An electron in an orthorhombic nanocrystal with 10 facets

In nm, the crystal is cut out by x ≤ 4, x + z ≤ 7 and y + z ≤ 7, with their images under all sign changes. Bound the lowest eigenvalue λ of the continuum −∇² with hard walls, and the confinement energy 38.1λ/m meV for an effective mass of m = 0.1 electron masses.

Bounds are rounded outwards (lower ones down, upper ones up). Gaps, percentages and energies in meV come from the printed bounds.

facet | copies | corners | area | distance from (0, 0, 0) | copies×area/distance
x = 4 | 2 | (4, −4, −3), (4, 4, −3), (4, 7, 0), (4, 4, 3), (4, −4, 3), (4, −7, 0) | 66 | 4 | 33
x + z = 7 | 4 | (4, −4, 3), (4, 4, 3), (0, 0, 7) | 16√2 | 7√2/2 | 128/7
y + z = 7 | 4 | (−4, 7, 0), (−4, 4, 3), (0, 0, 7), (4, 4, 3), (4, 7, 0) | 40√2 | 7√2/2 | 320/7

The volume is 176 + 448/3 + 1120/3 = 2096/3, and a ball of that volume has a lower level (Faber–Krahn), so λ ≥ 0.3257. A trial state that is constant on scaled copies of the surface gives λ ≤ π²Σ(area/distance)/(3×volume) ≈ π²×97.000/(3×698.67), at most 0.4568.

The section at height z or −z has the area S = 112 − 16z for 0 ≤ z ≤ 3 and 196 − 56z + 4z² for 3 ≤ z ≤ 7. By Faber–Krahn in the plane it costs at least V = (2.4048255…)²π/S, so the lowest level of −f″ + Vf is a lower bound. With each slab's least V, integrate −f″ + Vf = 0.292f downwards from f(7) = 0:

down to z | largest S | V ≥ | −f′/f
6.8 | 0.1600 | 113 | 10.9
6.4 | 1.440 | 12.6 | 3.73
6 | 4.000 | 4.54 | 2.30
5.6 | 7.840 | 2.31 | 1.65
5.2 | 12.96 | 1.40 | 1.28
4.8 | 19.36 | 0.938 | 1.02
4.4 | 27.04 | 0.671 | 0.835
4 | 36.00 | 0.504 | 0.691
3.6 | 46.24 | 0.392 | 0.573
3.2 | 57.76 | 0.314 | 0.474
2.8 | 67.20 | 0.270 | 0.391
2.4 | 73.60 | 0.246 | 0.322
2 | 80.00 | 0.227 | 0.262
1.6 | 86.40 | 0.210 | 0.207
1.2 | 92.80 | 0.195 | 0.155
0.8 | 99.20 | 0.183 | 0.105
0.4 | 105.6 | 0.172 | 0.054
0 | 112.0 | 0.162 | 0.0018

With no node and f still growing at the middle, λ ≥ 0.292. Among states even under x → −x, y → −y and z → −z, Liu's Crouzeix–Raviart bound (10009 faces) puts the first two levels above 0.349 and 0.883. Given the second, Lehmann–Goerisch turns each Ritz upper bound into a lower one, here with polynomials on 56 tetrahedra:

degree | functions | lower | upper | gap/upper | time
2 | 79 | 0.3660 | 0.3712 | 1.4% | 10 ms
3 | 260 | 0.36804 | 0.36825 | 0.057% | 30 ms
4 | 610 | 0.368123 | 0.368156 | 0.0090% | 70 ms
6 | 2041 | 0.3681381 | 0.3681422 | 0.0011% | 0.3 s

With 0.3681381 ≤ λ ≤ 0.3681422, the energy is 140.260 to 140.263 meV, of which Faber–Krahn proves 88% and the slices 79%. The lowest level that is odd under x → −x lies in [0.84822, 0.84840], by the same method, so it is 182.90 to 182.98 meV higher. The lowest level that is odd under y → −y lies in [0.660357, 0.660403], by the same method, so it is 111.33 to 111.36 meV higher. The lowest level that is odd under z → −z lies in [0.71772, 0.71788], by the same method, so it is 133.18 to 133.26 meV higher.